Lowest level of an octomino with repulsive walls

A · · ·
B C D E
F G H ·

In the union of these 8 unit squares, a particle has the energy ∫|∇ψ|² + ∮αψ², so that ∂ψ/∂n + αψ = 0 on the boundary. Here α = 3 on every wall. Bound the lowest eigenvalue λ, in the continuum. How does λ respond to a change of one wall?

Bounds are rounded outwards (lower ones down, upper ones up). Gaps come from the printed bounds.

A constant ψ gives λ ≤ (3×14)/8 = 21/4. Along a straight run of squares, the energy per unit probability is at least the lowest level of an interval with the same length and end coefficients.

direction | runs | length | α at the ends | level ≥
along x | A | 1 | 3, 3 | 3.906
along x | BCDE | 4 | 3, 3 | 0.455
along x | FGH | 3 | 3, 3 | 0.741
along y | ABF | 3 | 3, 3 | 0.741
along y | CG, DH | 2 | 3, 3 | 1.421
along y | E | 1 | 3, 3 | 3.906

No square's two runs are cheaper than B's, so slicing gives λ ≥ 1.196.

From above, try a piecewise bilinear ψ with these corner values:

 1  0  ·  ·  ·
 3  6  6  3  1
 5 17 17  5  0
 2  6  6  2  ·

Summed over A to H, ∫|∇ψ|² = (118 + 672 + 726 + 672 + 84 + 742 + 726 + 742)/6 = 747 and ∫ψ² = (280 + 2478 + 5124 + 2478 + 222 + 2380 + 5124 + 2380)/36 = 1137/2. The integral of ψ² is 599/3 where α = 3. So λ ≤ 2692/1137 ≤ 2.368.

Hersch's method gives each shared edge its own number p, and adds p∫ψ² over that edge to the energy on one side and −p∫ψ² on the other, which changes nothing in total. Each square then separates into intervals with these Robin coefficients at their ends (α at walls), and λ is at least the lowest square's level. The table gives each interval's two coefficients and its ground state, with rounded constants and coordinates measured within the square, and adds up the exact levels, each rounded down.

square | x ends: ground state | y ends: ground state | level ≥
A | (3, 3): sin(1.98x + 0.58) | (−1.431, 3): sinh(1.36(1−y) + 0.49) | 3.906 − 1.856 = 2.050
B | (3, −0.248): sin(1.01x + 0.32) | (0.069, 1.431): cos(1.02y − 0.068) | 1.011 + 1.039 = 2.050
C | (0.248, 0.341): cos(0.748x − 0.32) | (0.045, 3): sin(1.22(1−y) + 0.39) | 0.559 + 1.491 = 2.050
D | (−0.341, 1.431): sin(0.662(1−x) + 0.43) | (0.127, 3): sin(1.27(1−y) + 0.40) | 0.438 + 1.612 = 2.050
E | (−1.431, 3): sinh(1.36(1−x) + 0.49) | (3, 3): sin(1.98y + 0.58) | −1.856 + 3.906 = 2.050
F | (3, −0.397): sin(0.859x + 0.28) | (3, −0.069): sin(1.15y + 0.36) | 0.737 + 1.312 = 2.049
G | (0.397, 0.347): cos(0.836x − 0.44) | (3, −0.045): sin(1.16y + 0.37) | 0.699 + 1.351 = 2.050
H | (−0.347, 3): sin(0.912(1−x) + 0.30) | (3, −0.127): sin(1.10y + 0.35) | 0.831 + 1.218 = 2.049

Hence λ ≥ 2.049, set by F and H. Subdividing tightens this. Each row below uses the optimal p on its grid for the lower bound, and Rayleigh–Ritz with piecewise biquadratic functions for the upper one. Graded parts grow as 1:3:5:… from both ends.

parts per side | numbers p | functions | lower | upper | gap/upper | time
1 | 9 | 47 | 2.050 | 2.075 | 1.2% | 7 ms
2 equal | 50 | 157 | 2.0606 | 2.0700 | 0.45% | 10 ms
4 graded | 228 | 569 | 2.0664 | 2.0690 | 0.13% | 30 ms
8 graded | 968 | 2161 | 2.06809 | 2.06876 | 0.032% | 80 ms
16 graded | 3984 | 8417 | 2.06857 | 2.06875 | 0.0087% | 0.3 s

With a single wall changed, the same two methods give these enclosures of λ, for seven of the eight walls.

wall | α | lower | upper
right of E | 3 → 0 | 2.057 | 2.058
top of CDE | 3 → 0 | 1.224 | 1.226
right of A | 3 → 0 | 1.989 | 1.991
left of ABF | 3 → 0 | 1.371 | 1.372
bottom of FGH | 3 → 0 | 1.166 | 1.167
top of A | 3 → 0 | 2.055 | 2.057
bottom of E | 3 → 0 | 2.004 | 2.005